Contact forces on a line: energy bounds for AABBC with masses 1 : 1 : 3

Particles on a continuous line, at zero total momentum, have H = Σpᵢ²/2mᵢ − Σgᵢⱼ δ(xᵢ − xⱼ), with ħ = 1, masses m_A = 1, m_B = 1 and m_C = 3, and couplings g_AA = 2, g_AB = 1, g_AC = −1, g_BB = 2 and g_BC = 3. Like particles are bosons. Bound the bottom E of the spectrum of AABBC, and test its stability.

Bounds given as decimals are rounded outwards (lower ones down, upper ones up), and decimal values of ε down. Percentages come from the printed numbers.

Pairs. If the kinetic energy is shared out as Σaᵢⱼpᵢⱼ², with pᵢⱼ conjugate to xᵢ − xⱼ, each attractive pair contributes at least −g²/4a. With μ the reduced mass, the naive a = 1/(8μ) drops the pairs' overall motion, and Hall and Post's a = (mᵢ + mⱼ)/(2μΣm) does not. Their optimized version also mixes spectators' momenta into each pᵢⱼ (particles are numbered alphabetically). Percentages are gaps to the best upper bound, relative to its size.
The attractive pairs AA, AB, BB and BC get a = (1/4, 1/4, 1/4, 1/6) and E ≥ −4 + 4 × (−1) − 4 + 2 × (−27/2) = −39 (220%), or a = (2/7, 2/7, 2/7, 8/21) and E ≥ −7/2 + 4 × (−7/8) − 7/2 + 2 × (−189/32) = −357/16 (83%). With p₁₂ = (p₁ − p₂)/2, p₁₃ = (p₁ − p₃)/2 − (1/15)p₂ − (47/180)p₄ − (103/360)p₅, p₃₄ = (p₃ − p₄)/2 and p₃₅ = (p₃ − p₅)/2 − (9/59)(p₁ + p₂) − (27/118)p₄, the shares can be a = (0.6249, 0.2918, 0.3992, 0.5028), rounded down, and E ≥ −16.49 (35%).

Orderings. Cut space into the orderings of the particles, and split each contact's g into shares y and y′ for the two orderings that meet there. In one ordering, give the particles numbers u that step up by y from left to right. Completing the squares |∂ᵢΨ + 2mᵢuᵢΨ|², with Σmu shifted to 0, absorbs those shares and leaves the energy ε = −2[Σmu² − (Σmu)²/Σm], so E ≥ min ε. One choice is y = g/2. Another is Barta's, 2mᵢuᵢ = −∂ᵢ ln ψ for ψ = exp(−Σκᵢⱼ|xᵢ − xⱼ|) with κ = μg, and then ε is ψ's local energy. Mirror images are counted together.
Here κ = 1 (AA), 1/2 (AB), −3/4 (AC), 1 (BB) and 9/4 (BC).
ordering | ε for y = g/2 | 2mu from ψ | its ε
AABBC | −227/7 | −5/4, 3/4, −9/4, −1/4, 3 | −41/8
AABCB | −195/7 | −5/4, 3/4, −9/4, −3/2, 17/4 | −13
AACBB | −94/7 | −5/4, 3/4, −6, 9/4, 17/4 | −149/8
ABABC | −139/7 | −5/4, −13/4, 7/4, −1/4, 3 | −73/8
ABACB | −34/7 | −5/4, −13/4, 7/4, −3/2, 17/4 | −17
ABBAC | −41/7 | −5/4, −13/4, −5/4, 11/4, 3 | −97/8
ABBCA | −136/7 | −5/4, −13/4, −5/4, 9/2, 5/4 | −11
ABCAB | −59/7 | −5/4, −13/4, 0, 1/4, 17/4 | −121/8
ABCBA | −25 | −5/4, −13/4, 0, 13/4, 5/4 | −97/8
ACABB | −19/7 | −5/4, −9/2, −3/4, 9/4, 17/4 | −16
ACBAB | −94/7 | −5/4, −9/2, 5/4, 1/4, 17/4 | −14
BAABC | −185/7 | −17/4, −1/4, 7/4, −1/4, 3 | −97/8
BAACB | −52/7 | −17/4, −1/4, 7/4, −3/2, 17/4 | −20
BABAC | −19/7 | −17/4, −1/4, −5/4, 11/4, 3 | −121/8
BACAB | −1 | −17/4, −1/4, 0, 1/4, 17/4 | −145/8
BBAAC | −59/7 | −17/4, −9/4, 3/4, 11/4, 3 | −137/8
Halving is limited by AABBC, where u = (0, 1, 3/2, 5/2, 4) and E ≥ −2[115/2 − 17²/7] = −227/7 (166%). Barta's choice is limited by BAACB, and gives E ≥ −20 (64%).

Best shares. Maximizing min ε, with y + y′ ≥ g at each contact, is a convex problem, whose solution is rounded here. The last column compares its multipliers with the orderings' probabilities in the best one-term trial state, each rounded so that they add up to 1.
ordering | y | ε | probability
AABBC | 1, −1.11, 1, 1.3 | −12.47 | 0.104 / 0.167
AABCB | 1, −1.25, 1.44, 1.7 | −12.48 | 0.168 / 0.198
AACBB | 1, −0.98, 1.56, 1 | −12.53 | 0.148 / 0.131
ABABC | −0.48, 2.11, −0.88, 1.2 | −12.56 | 0.054 / 0.052
ABACB | −0.48, 2.25, −1.03, 1.8 | −12.46 | 0.081 / 0.062
ABBAC | −0.48, 1, 1.88, −0.86 | −12.52 | 0.039 / 0.033
ABBCA | −0.73, 1, 1.44, −0.14 | −12.57 | 0.093 / 0.091
ABCAB | −0.72, 1.57, 0.03, 1.74 | −12.54 | 0.054 / 0.050
ABCBA | −0.74, 1.56, 1.56, −0.74 | −12.43 | 0.061 / 0.057
ACABB | −0.01, −0.02, 1.52, 1 | −12.46 | 0.031 / 0.032
ACBAB | −0.05, 1.43, −0.52, 1.73 | −12.47 | 0.043 / 0.039
BAABC | 1.48, 1, −0.9, 1.15 | −12.54 | 0.030 / 0.023
BAACB | 1.48, 1, −1.05, 1.85 | −12.49 | 0.043 / 0.027
BABAC | 1.48, −0.16, 1.9, −0.95 | −12.49 | 0.022 / 0.015
BACAB | 1.72, 0.05, 0.05, 1.72 | −12.55 | 0.011 / 0.011
BBAAC | 1, 1.16, 1, −0.99 | −12.53 | 0.018 / 0.012
So E ≥ −12.57, and with six decimals in y, E ≥ −12.50 (2.6%, 0.1 s).

Upper bounds. The state exp(−Σ c × gap between neighbours) is continuous if each rate c depends only on the two groups that the gap separates, and an ordering then has weight Π1/c, as does its mirror image.
Barta's ψ has c = 5/4 (A|ABBC), 17/4 (B|AABC), 3 (C|AABB), 1/2 (AA|BBC), 9/2 (AB|ABC), 23/4 (AC|ABB), 13/2 (BB|AAC) and 11/4 (BC|AAB), and the weighted mean of its ε gives E ≤ −10.65. Rates (1.7, 3.9, 4.6, 1.5, 4.8, 6.1, 5.9, 3.9) give −12.03, and a sum of six such terms gives −12.18 (12 s).

Result. The same method bounds the fragments, whose energies are the break-up thresholds. For the whole cluster, −12.50 ≤ E ≤ −12.18. The thresholds obey E(BBC) + E(AA) ≥ −10.91, E(ABBC) ≥ −10.42, E(AAB) + E(BC) ≥ −5.26 and E(AABC) ≥ −4.82, and the rest are no lower than the last, so AABBC is stable by at least 1.2.